A waveguide of width 4 with two bulges

x | 0 | 3 | 6 | 7 | 9 | 10 | 16 | 18
ceiling | 4 | 6 | 3 | 5 | 4 | 5 | 1 | 2
floor | 0 | 1 | 0 | 1 | 0 | 0 | −1 | −2

Two hard walls run straight between these heights, and level beyond them. Bound the eigenvalues λₙ of −∇² below the continuum.

Bounds are rounded outwards (lower ones down, upper ones up), and all levels with the potential V are rounded down.

The continuum's edge is π²/16 = 0.6168503. A cross-section of width w costs at least V = π²/w², so the lowest level of −f″ + Vf is a lower bound. Trial states f(x) times the local transverse ground state instead see W = V + (π²(a² + ab + b²)/3 + (a − b)²/4)/w², where a and b are the floor's and ceiling's slopes. So every level of −f″ + Wf is an upper bound (Born–Huang).

x | w | a, b | Ww²
0 to 3 | 4 to 5 | 1/3, 2/3 | 34π²/27 + 1/36 = 12.46
3 to 6 | 5 to 3 | −1/3, −1 | 40π²/27 + 1/9 = 14.73
6 to 7 | 3 to 4 | 1, 2 | 10π²/3 + 1/4 = 33.15
7 to 9 | 4 | −1/2, −1/2 | 5π²/4 = 12.34
9 to 10 | 4 to 5 | 0, 1 | 4π²/3 + 1/4 = 13.41
10 to 16 | 5 to 2 | −1/6, −2/3 | 43π²/36 + 1/16 = 11.85
16 to 18 | 2 to 4 | −1/2, 1/2 | 13π²/12 + 1/4 = 10.94

At the energy edge − κ², the solution that decays on the left starts with f′/f = κ. By Sturm, a level lies lower exactly if f has a node or ends with f′/f < −κ. In unit steps, integrate with each step's least V at κ = 0.28, and with its largest W at κ = 0. The integration carries unrounded values.

to x | w there | least V | f′/f | largest W | f′/f
1 | 13/3 | 0.526 | 0.208 | 0.779 | 0.153
2 | 14/3 | 0.453 | 0.099 | 0.663 | 0.173
3 | 5 | 0.395 | −0.047 | 0.572 | 0.108
4 | 13/3 | 0.395 | −0.208 | 0.785 | 0.242
5 | 11/3 | 0.526 | −0.279 | 1.096 | 0.543
6 | 3 | 0.734 | −0.129 | 1.637 | 0.933
7 | 4 | 0.617 | −0.060 | 3.683 | 1.719
8 | 4 | 0.617 | 0.017 | 0.771 | 0.708
9 | 4 | 0.617 | 0.092 | 0.771 | 0.511
10 | 5 | 0.395 | −0.054 | 0.838 | 0.486
11 | 9/2 | 0.395 | −0.217 | 0.585 | 0.304
12 | 4 | 0.487 | −0.345 | 0.741 | 0.328
13 | 7/2 | 0.617 | −0.405 | 0.967 | 0.496
14 | 3 | 0.806 | −0.253 | 1.317 | 0.760
15 | 5/2 | 1.097 | 0.280 | 1.896 | 1.086
16 | 2 | 1.579 | 0.880 | 2.963 | 1.507
17 | 3 | 1.097 | 0.775 | 2.736 | 1.458
18 | 4 | 0.617 | 0.485 | 1.216 | 0.882

The first ends above −0.28 with no node, so no level is below 0.5384. The second fails to show binding. These and finer steps give these levels, where with V only the first is a bound:

step | levels with V | with W
1 | 0.5397, 0.6017 | unbound
1/4 | 0.5738 | unbound
1/32 | 0.5833 | unbound

Neumann cuts at x = 0 and 18 leave level 1 at or above 0.6472, so no level lies below the edge. The stepped V also has one spurious level.